Effective mass along ∇x from the ground state's density, in a centred rectangular lattice with plane group c2mm

In the infinite continuum, H = −∇² + (∇²√ρ)/√ρ has ground state √ρ, where

ρ = 1 − 0.8 C₁ + 0.4 C₂
C₁ = cos x cos y
C₂ = cos 3x cos y

The coordinates are the phases of the reciprocal basis vectors, in which ∇² = ∂x² + 1.5∂y². For small k along ∇x the lowest band is φ|k|². Bound φ = m/m*, which is also a mean-field condensate's superfluid fraction at this density.

Bounds are rounded outwards (lower ones down, upper ones up). Percentages come from the printed numbers.

For periodic u, the state √ρ exp(iκ(x + u)) has energy κ²J, where J = ⟨ρ|∇(x + u)|²⟩ is a mean over the cell. The best u is exact to order κ², so φ = min J. Subdividing the cell proves 0.13 ≤ ρ ≤ 1.87, so φ ≥ 0.13. By Cauchy–Schwarz, any conserved current also gives a lower bound. A uniform one gives φ ≥ 1/⟨1/ρ⟩ ≥ 0.72, and straight streamlines (Leggett) the mean of each line's harmonic mean, φ ≥ 0.76. At fixed x, ρ averages to 1, so no u(x) improves on φ ≤ 1.

Any u has a residual r = ∇·ρ∇(x + u), and correcting it would lower J by exactly ⟨r (−∇·ρ∇)⁻¹ r⟩. Replacing ρ there by its extremes puts the minimum between J − R/0.13 and J − R/1.87, where R = ⟨r (−∇²)⁻¹ r⟩. These eight waves are needed, with −∇²f = tf:

wave | t | mean square
f₁ = sin x cos y | 2.5 | 1/4
f₂ = sin 3x cos y | 10.5 | 1/4
f₃ = sin 2x | 4 | 1/2
f₄ = sin 2x cos 2y | 10 | 1/4
f₅ = sin 4x | 16 | 1/2
f₆ = sin 4x cos 2y | 22 | 1/4
f₇ = sin 6x | 36 | 1/2
f₈ = sin 6x cos 2y | 42 | 1/4

∇x·∇C₁ = −f₁ and ∇x·∇C₂ = −3 f₂. So u = 0 has r = 0.8 f₁ − 1.2 f₂ and R = 0.8²×(1/4)/2.5 + 1.2²×(1/4)/10.5 ≈ 0.09829, giving 0.24 ≤ φ ≤ 0.95, which gains nothing from below. Next vary u in f₁ and f₂.

−∇·(C₁∇f₁) = (1/2) f₃ + (5/4) f₄
−∇·(C₂∇f₁) = (1/2) f₃ − (1/4) f₄ + f₅ + (7/4) f₆
−∇·(C₁∇f₂) = (3/2) f₃ + (9/4) f₄ + 3 f₅ + (15/4) f₆
−∇·(C₂∇f₂) = (9/2) f₇ + (21/4) f₈

With coefficients c₁ and c₂, J = 1 − 0.4 c₁ + 0.6 c₂ + 0.625 c₁² + 2.625 c₂². Near its minimum, u = 0.32 f₁ − 0.11 f₂ has J ≈ 0.9018 and
r = −0.045 f₂ − 0.068 f₃ + 0.154 f₄ − 0.392 f₅ − 0.554 f₆ + 0.198 f₇ + 0.231 f₈.
Then R ≈ 0.0104 (its largest parts being 46% from f₅, 34% from f₆ and 5.7% from f₄), so 0.821 ≤ φ ≤ 0.897. The best u has the symmetry of ∇x·∇ρ, and all such waves up to a cutoff give:

symmetrized waves in u | J ≤ | φ ≥ | φ ≤ | width/(1 − φ) | time
4 with t ≤ 10.5 | 0.901 | 0.823 | 0.896 | 64% | 0.7 ms
9 with t ≤ 26.5 | 0.889 | 0.876 | 0.888 | 10% | 0.6 ms
21 with t ≤ 62.5 | 0.8864 | 0.8819 | 0.8861 | 3.7% | 5 ms
47 with t ≤ 146.5 | 0.88550 | 0.88527 | 0.88548 | 0.18% | 0.9 ms
104 with t ≤ 324 | 0.8854394 | 0.8854296 | 0.8854388 | 0.0080% | 1 ms
229 with t ≤ 708 | 0.88543682 | 0.88543677 | 0.88543681 | 3.5×10⁻⁵% | 8 ms

So 1.12938607 ≤ m*/m ≤ 1.12938613. Second order in ρ − 1 gives 1 − 0.09829, which is provably too high, by about 14% of 1 − φ. Along ∇y, φ lies in [0.886, 0.887], so that direction is lighter.

Changing the modulation gives:

ρ | second order | certified φ
1 − 0.4 C₁ + 0.2 C₂ | 0.975 | [0.974, 0.975]
1 + 0.4 C₂ | 0.966 | [0.964, 0.965]
1 − 0.8 C₁ | 0.936 | [0.929, 0.930]